Barta's rule for hard-core bosons on a graph of five sites and six bonds

The bonds ⟨ij⟩ are 1–2, 1–3, 2–3, 2–4, 3–4, 3–5. N bosons, at most one to a site, have H = Σ [V nᵢnⱼ + t(bᵢ†bⱼ + bⱼ†bᵢ)]. Does Barta's rule, that E₀ ≥ min Hψ/ψ for positive ψ, apply to the lowest level E₀ of the sector named? Enclose that level.
  (a) N = 2; t = 1; V = 2 on 1–2, 2–3, 2–4 and −1 elsewhere; even under the site swap (1 4)
  (b) N = 2; t = 3 on 1–2, 2–3, 2–4 and 1 elsewhere; V = −4 on 2–3, 6 on 3–5 and −2 elsewhere; even under the site swap (1 4)
  (c) N = 2; t = 3; V = 1; even under the site swap (1 4)

Bounds are rounded outwards (lower ones down, upper ones up). Percentages come from the rounded numbers as printed.

(a) The amplitudes (with their weights) are ψ₁ on 11000 (2), ψ₂ on 10100 (2), ψ₃ on 10010 (1), ψ₄ on 10001 (2), ψ₅ on 01100 (1), ψ₆ on 01001 (1), ψ₇ on 00101 (1). The weight w counts the configurations that share an amplitude, up to a sign. H is symmetric for the squared norm Σ wψ², and ⟨H⟩ = Σ wψ(Hψ)/Σ wψ². Now
  (Hψ)₁ = 2ψ₁ + ψ₂ + ψ₃ + ψ₅
  (Hψ)₂ = ψ₁ − ψ₂ + ψ₃ + ψ₄ + ψ₅
  (Hψ)₃ = 2ψ₁ + 2ψ₂
  (Hψ)₄ = ψ₂ + ψ₆ + ψ₇
  (Hψ)₅ = 2ψ₁ + 2ψ₂ + 2ψ₅ + ψ₆
  (Hψ)₆ = 2ψ₄ + ψ₅ + ψ₇
  (Hψ)₇ = 2ψ₄ + ψ₆ − ψ₇
The rule needs every off-diagonal element of H to be negative or zero. Around ψ₂ → ψ₁ → ψ₃ → ψ₂ the elements are 1, 1, 2. An odd number are positive, and changing the signs of amplitudes keeps the elements' product. So they cannot all be made negative, and the rule does not apply.

For an upper bound, ψ = (1, 11, −8, −7, −6, 5, 5) has Hψ = (−1, −31, 24, 21, 17, −15, −14) and ⟨H⟩ = (−2 − 682 − 192 − 294 − 102 − 75 − 70)/(2 + 242 + 64 + 98 + 36 + 25 + 25) = −1417/492 ≤ −2.8800. Yet (1, 1, 1, 1, 3, 2, 1) goes to (7, 5, 4, 4, 12, 6, 3), from which the rule would give the false E₀ ≥ 3.

Making every off-diagonal element negative can only lower E₀, as replacing ψ by |ψ| shows, and then the rule holds. That matrix maps (4, 9, 7, 7, 6, 8, 9) to (−14, −33, −26, −26, −22, −29, −31), so E₀ ≥ −26/7 ≥ −3.7143. Completing squares keeps the signs:
  ⟨ψ|H + 3|ψ⟩ = (1/2)(2ψ₄ + ψ₆ + 2ψ₇)² + (1/3)(2ψ₁ + 2ψ₂ + 3ψ₃)² + (1/4)(2ψ₂ + 4ψ₄ + ψ₆)² + (1/36)(−2ψ₂ + 4ψ₅ + 9ψ₆)² + (2/63)(3ψ₁ + 7ψ₂ + 10ψ₅)² + (11/84)(8ψ₁ + ψ₅)² + (5/4)ψ₅² ≥ 0,
so E₀ ≥ −3.

Hence −3 ≤ E₀ ≤ −2.8800, a gap of 6.4% of the trial energy's depth below the best unsymmetrized configuration (at −1). Numerically (uncertified) E₀ ≈ −2.8853, so the lower bound has 96% of the slack.

(b) Now
  (Hψ)₁ = −2ψ₁ + 3ψ₂ + 3ψ₃ + ψ₅
  (Hψ)₂ = 3ψ₁ − 2ψ₂ + ψ₃ + ψ₄ + 3ψ₅
  (Hψ)₃ = 6ψ₁ + 2ψ₂
  (Hψ)₄ = ψ₂ + 3ψ₆ + ψ₇
  (Hψ)₅ = 2ψ₁ + 6ψ₂ − 4ψ₅ + ψ₆
  (Hψ)₆ = 6ψ₄ + ψ₅ + 3ψ₇
  (Hψ)₇ = 2ψ₄ + 3ψ₆ + 6ψ₇
Around ψ₂ → ψ₁ → ψ₃ → ψ₂ the elements are 3, 3, 2, so again the rule does not apply.

For an upper bound, ψ = (1, −6, 1, 2, 10, −3, 0) has Hψ = (−7, 48, −6, −15, −77, 22, −5) and ⟨H⟩ = (−14 − 576 − 6 − 60 − 770 − 66)/(2 + 72 + 1 + 8 + 100 + 9) = −373/48 ≤ −7.7708. Yet (2, 2, 3, 1, 2, 3, 3) goes to (13, 12, 16, 14, 11, 17, 29), from which the rule would give the false E₀ ≥ 16/3.

With its off-diagonal elements made negative, H maps (7, 8, 6, 2, 11, 3, 1) to (−67, −78, −58, −18, −109, −26, −7), so E₀ ≥ −109/11 ≥ −9.9091. Better,
  ⟨ψ|H + 8|ψ⟩ = (1/2)(3ψ₁ + ψ₂ + 4ψ₃)² + (1/14)(2ψ₄ + 3ψ₆ + 14ψ₇)² + (1/30)(15ψ₁ + 9ψ₂ + 4ψ₅)² + (1/55)(22ψ₂ + 5ψ₄ + 12ψ₅)² + (1/924)(−36ψ₄ + 28ψ₅ + 33ψ₆)² + (1/679)(97ψ₄ + 48ψ₆)² + (7565/2716)ψ₆² ≥ 0,
so E₀ ≥ −8.

Hence −8 ≤ E₀ ≤ −7.7708, a gap of 6.1% of the trial energy's depth below the best unsymmetrized configuration (at −4). Numerically E₀ ≈ −7.7863, so the lower bound has 93% of the slack.

(c) Now
  (Hψ)₁ = ψ₁ + 3ψ₂ + 3ψ₃ + 3ψ₅
  (Hψ)₂ = 3ψ₁ + ψ₂ + 3ψ₃ + 3ψ₄ + 3ψ₅
  (Hψ)₃ = 6ψ₁ + 6ψ₂
  (Hψ)₄ = 3ψ₂ + 3ψ₆ + 3ψ₇
  (Hψ)₅ = 6ψ₁ + 6ψ₂ + ψ₅ + 3ψ₆
  (Hψ)₆ = 6ψ₄ + 3ψ₅ + 3ψ₇
  (Hψ)₇ = 6ψ₄ + 3ψ₆ + ψ₇
Around ψ₂ → ψ₁ → ψ₃ → ψ₂ the elements are 3, 3, 6, so again the rule does not apply.

For an upper bound, ψ = (−4, −7, 8, 6, 10, −8, −1) has Hψ = (29, 53, −66, −48, −80, 63, 11) and ⟨H⟩ = (−232 − 742 − 528 − 576 − 800 − 504 − 11)/(32 + 98 + 64 + 72 + 100 + 64 + 1) = −3393/431 ≤ −7.8723. Yet (2, 2, 1, 1, 3, 1, 1) goes to (20, 23, 24, 12, 30, 18, 10), from which the rule would give the false E₀ ≥ 10.

With its off-diagonal elements made negative, H maps (9, 10, 11, 7, 12, 9, 6) to (−90, −107, −114, −75, −129, −96, −63), so E₀ ≥ −43/4 = −10.75. Better,
  ⟨ψ|H + 8|ψ⟩ = (2ψ₄ + ψ₆ + 3ψ₇)² + (1/2)(3ψ₁ + 3ψ₂ + 4ψ₃)² + (1/3)(3ψ₂ + 6ψ₄ + 2ψ₆)² + (1/6)(9ψ₁ + ψ₂ + 4ψ₅)² + (1/51)(−6ψ₂ + 9ψ₅ + 17ψ₆)² + (2/6171)(163ψ₂ + 121ψ₅)² + (123/121)ψ₂² ≥ 0,
so E₀ ≥ −8.

Hence −8 ≤ E₀ ≤ −7.8723, a gap of 1.6% of the trial energy's depth below the best unsymmetrized configuration (at 0). Numerically E₀ ≈ −7.8813, so the lower bound has 93% of the slack.